Casimir bounds for Cr₈ as a 2×4 grid

All 8 sites are Cr³⁺ (s = 3/2). H = Σ J Sᵢ·Sⱼ over 10 bonds (model values, cm⁻¹):
J = 4 on 1–2, 1–5, 2–3, 2–6, 3–4, 3–7, 4–8, 5–6, 6–7, 7–8
Bound E₀, the lowest of its 65,536 energies, by splitting H into solvable pieces.

Bounds are rounded outwards (lower ones down, upper ones up). Gaps, the slack and its shares come from the printed numbers.

If H is a sum of pieces, E₀ is at least the sum of their lowest eigenvalues. S(A) sums the spins on the sites A, so S(A)² = Σ s(s+1) + 2Σ Sᵢ·Sⱼ. Two such spins of sizes a and b, coupled to c (written a ⊗ b → c), have S(A)·S(B) = [c(c+1) − a(a+1) − b(b+1)]/2. Images are under the 4 symmetries generated by (1 4)(2 3)(5 8)(6 7) and (1 5)(2 6)(3 7)(4 8).

Minimizing each bond, E₀ ≥ −10×4×(3/2)×(3/2 + 1) = −150. That would need S₂·S(1,3,6) = −3×3.75 = −11.25, below its minimum −8.25.

A star is a site with some of its neighbours. A linear program shares the couplings among stars:
  2 S₂·S(1,3,6) ≥ −2×(3/2)×(9/2 + 1) = −16.5; likewise S₃·S(2,4,7), S₆·S(2,5,7) and S₇·S(3,6,8)
  2 S₁·S(2,5) ≥ −2×(3/2)×(3 + 1) = −12; likewise S₄·S(3,8), S₅·S(1,6) and S₈·S(4,7)
Pairs in several pieces get their full J: 2×2 = 4 on 1–2, 1–5, 2–3, 2–6 (and pairs equivalent by symmetry). So E₀ ≥ −4×16.5 − 4×12 = −114. Bicliques such as S(1,6)·S(2,5) gain nothing.

Any state's mean energy bounds E₀ from above. A collinear state with 2, 4, 5, 7 down satisfies every bond and gives −10×9 = −90. In a coupled state Sᵢ acts as gᵢS(A) (projection theorem), with g = 1 at first. Joining A to B adds the energy K times the product S(A)·S(B), where K = Σ J gᵢgⱼ over the bonds between them:
  Align S(1,6) to 3: g = 1/2.
  Align S(4,7) to 3: g = 1/2.
  S(4,7) with S₈, 3 ⊗ 3/2 → 3/2: product (3.75 − 12 − 3.75)/2 = −6, K = 2×4×(1/2) = 4, energy −24; g scales by (12 − 6)/3.75 = 8/5 and −3/5.
  S₂ with S(4,7,8), 3/2 ⊗ 3/2 → 3: product (12 − 3.75 − 3.75)/2 = 2.25, K = 0, energy 0; g scales by 1/2 and 1/2.
  S(1,6) with S₅, 3 ⊗ 3/2 → 3/2: product (3.75 − 12 − 3.75)/2 = −6, K = 2×4×(1/2) = 4, energy −24; g scales by (12 − 6)/3.75 = 8/5 and −3/5.
  S(1,5,6) with S(2,4,7,8), 3/2 ⊗ 3 → 3/2: product (3.75 − 3.75 − 12)/2 = −6, K = 2×4×(1/2)×(4/5) + 4×(2/5)×(4/5) = 4.48, energy −26.88; g scales by (3.75 − 6)/3.75 = −3/5 and 8/5.
  S(1,2,4…8) with S₃, 3/2 ⊗ 3/2 → 0: product (0 − 3.75 − 3.75)/2 = −3.75, K = 4×(4/5) + 2×4×(16/25) = 8.32, energy −31.2.
So E₀ ≤ −2×24 − 26.88 − 31.2 = −106.08, with S = 0.

method | certified E₀ | relative gap to −110.45
10 bonds | ≥ −150.00 | 36%
+ 20 stars | ≥ −114.00 | 3.2%
+ 3 bicliques | ≥ −114.00 | 3.2%
+ mixtures of S(A)², S(B)², S(A)·S(B) (<0.1 s) | ≥ −114.00 | 3.2%
SDP, ⟨O†O⟩ ≥ 0 for O linear in the spins (10 moments, <0.1 s) | ≥ −150.01 | 36%
SDP, O quadratic (128 moments, <0.1 s) | ≥ −110.71 | 0.24%
collinear | ≤ −90.00 | 19%
coupled | ≤ −106.08 | 4.0%
matrix-product state (44 multiplets kept, S = 0, 0.3 s) | ≤ −110.45 | 0

Uncertified ⟨Sᵢ·Sⱼ⟩, averaged over images, in the matrix-product state (coupled state in brackets): −2.77 (−2.70) on 1–2, −3.05 (−3.00) on 1–5, −2.54 (−2.46) on 2–3, −2.67 (−2.40) on 2–6. The last split's slack, −110.45 + 114 = 3.55, divides among its pieces by how far their means in that state (from unrounded correlations) exceed their minima:
piece | mean | minimum | share with images
2 S₂·S(1,3,6) | −15.966 | −16.5 | 60%
2 S₁·S(2,5) | −11.648 | −12 | 40%